Free energy of a lattice gas with plaquette interactions

Each site of the infinite square lattice is empty (0) or occupied (1). Every 2×2 block has Boltzmann weight 2 with no particle, just an adjacent pair, just a diagonal pair, three particles or four particles; 1 with one particle. Bound κ = lim Z^(1/N), where Z sums these weights on a rectangle of N sites with free boundaries. The free energy per site is −kT ln κ.

Bounds are rounded outwards (lower ones down, upper ones up), and the gaps between them come from the printed numbers.

Let λₙ and μₙ be the growth factors of Z per row on an open strip and on a cylinder, with rows of n sites. Building Z column by column instead uses a matrix S that is symmetric, because the weights are mirror symmetric. Rayleigh's principle for S, with half of a strip as trial vector, gives κ^(n−m) ≥ λₙ/λₘ for odd m < n, and tr Sⁿ gives κⁿ ≤ μₙ for even n (Calkin–Wilf).

Each growth factor is the top eigenvalue of a transfer matrix T. Rows equivalent under spatial symmetry form one class, as do those joined by a slash, which continue alike. Entry (i, j) sums the weights of all rows of class j that can follow one of class i.

Strip of 1, on 0, 1: T = [1 1; 1 1], so λ₁ = 2.
Strip of 2, on 00, 01, 11: T = [2 2 2; 1 4 2; 2 4 2] has the characteristic factor x³ − 8x² + 6x + 4, so λ₂ ≈ 7.0715.
Cylinder of 2, joined both ways round, on 00, 01, 11: T = [4 2 4; 1 8 4; 4 8 4] has the characteristic factor x² − 12x − 18, so μ₂ = 6 + 3√6 ≈ 13.348.
Strip of 3, on 000, 001, 010/101, 011, 111: T = [4 4 2 4 4; 2 5 4 6 4; 1 4 8 8 4; 2 6 8 8 4; 4 8 8 8 4] maps (29, 35, 43, 47, 52) to (738, 895, 1097, 1196, 1324), so 1196/47 ≤ λ₃ ≤ 895/35. Numerically, λ₃ ≈ 25.488.
Cylinder of 3, on 000, 001, 011, 111: T = [8 6 6 8; 2 12 16 8; 2 16 24 8; 8 24 24 8] maps (13, 19, 25, 30) to (608, 894, 1170, 1400), so 1400/30 ≤ μ₃ ≤ 894/19. Numerically, μ₃ ≈ 46.837.
Strip of 4, on 0000, 0001, 0010, 0011, 0101, 0110, 0111, 1001, 1011, 1111: T = [8 8 4 8 2 2 8 2 4 8; 4 10 5 6 4 4 12 4 6 8; 2 5 10 12 8 4 12 2 12 8; 4 6 12 16 8 4 12 2 12 8; 1 4 8 8 16 8 16 4 16 8; 2 8 8 8 16 8 16 8 16 8; 4 12 12 12 16 8 16 8 16 8; 2 8 4 4 8 8 16 8 8 8; 2 6 12 12 16 8 16 4 16 8; 8 16 16 16 16 8 16 8 16 8] maps (22, 27, 33, 36, 40, 43, 48, 33, 44, 53) to (2028, 2467, 3027, 3308, 3694, 3956, 4384, 3008, 4046, 4856), so 3008/33 ≤ λ₄ ≤ 3694/40. Numerically, λ₄ ≈ 91.760.
Cylinder of 4, on 0000, 0001, 0011, 0101, 0111, 1111: T = [16 16 16 2 16 16; 4 25 24 8 36 16; 4 24 40 16 48 16; 1 16 32 32 64 16; 4 36 48 32 64 16; 16 64 64 32 64 16] maps (8, 12, 16, 18, 21, 25) to (1348, 2016, 2656, 3032, 3552, 4240), so 2656/16 ≤ μ₄ ≤ 4240/25. Numerically, μ₄ ≈ 168.28.

Each eigenvalue lies between a Rayleigh quotient and the largest ratio (Tv)ᵢ/vᵢ of a positive vector (Collatz–Wielandt), and what follows uses those enclosures unrounded, or the exact values. The table takes the best m, and gives the least gap so far in ln κ over the estimated entropy, Δ ≈ 0.645 per site.
n | m | κ ≥ | κ ≤ | gap/Δ | time
2 | 1 | 3.5357 | 3.6536 | 5.1% | <0.01 s
3 | 1 | 3.5699 | – | 3.6% | <0.01 s
4 | 3 | 3.6000 | 3.6018 | 0.078% | <0.01 s
5 | 3 | 3.6006 | – | 0.052% | <0.01 s
6 | 5 | 3.601176 | 3.601205 | 0.0012% | <0.01 s
7 | 5 | 3.601186 | – | 0.00082% | <0.01 s
8 | 7 | 3.60119621 | 3.60119674 | 2.3×10⁻⁵% | <0.01 s
9 | 7 | 3.60119640 | – | 1.5×10⁻⁵% | <0.01 s
10 | 9 | 3.601196600 | 3.601196612 | 5.2×10⁻⁷% | 0.01 s

Parity matters here: λ₃/λ₂ = 3.6044 exceeds κ.

Altogether 1.2812661791 ≤ ln κ ≤ 1.2812661825. With all weights raised to the powers 1 ∓ 0.0002, μ₁₀ gives κ ≤ 3.600738459 and κ ≤ 3.601654832. As ln κ is convex in that power, chords to κ ≥ 3.601196600 bound its slope, the mean log weight per site: 0.636135 ≤ ⟨ln w⟩ ≤ 0.636182. So the entropy has 0.645084 ≤ ln κ − ⟨ln w⟩ ≤ 0.645132.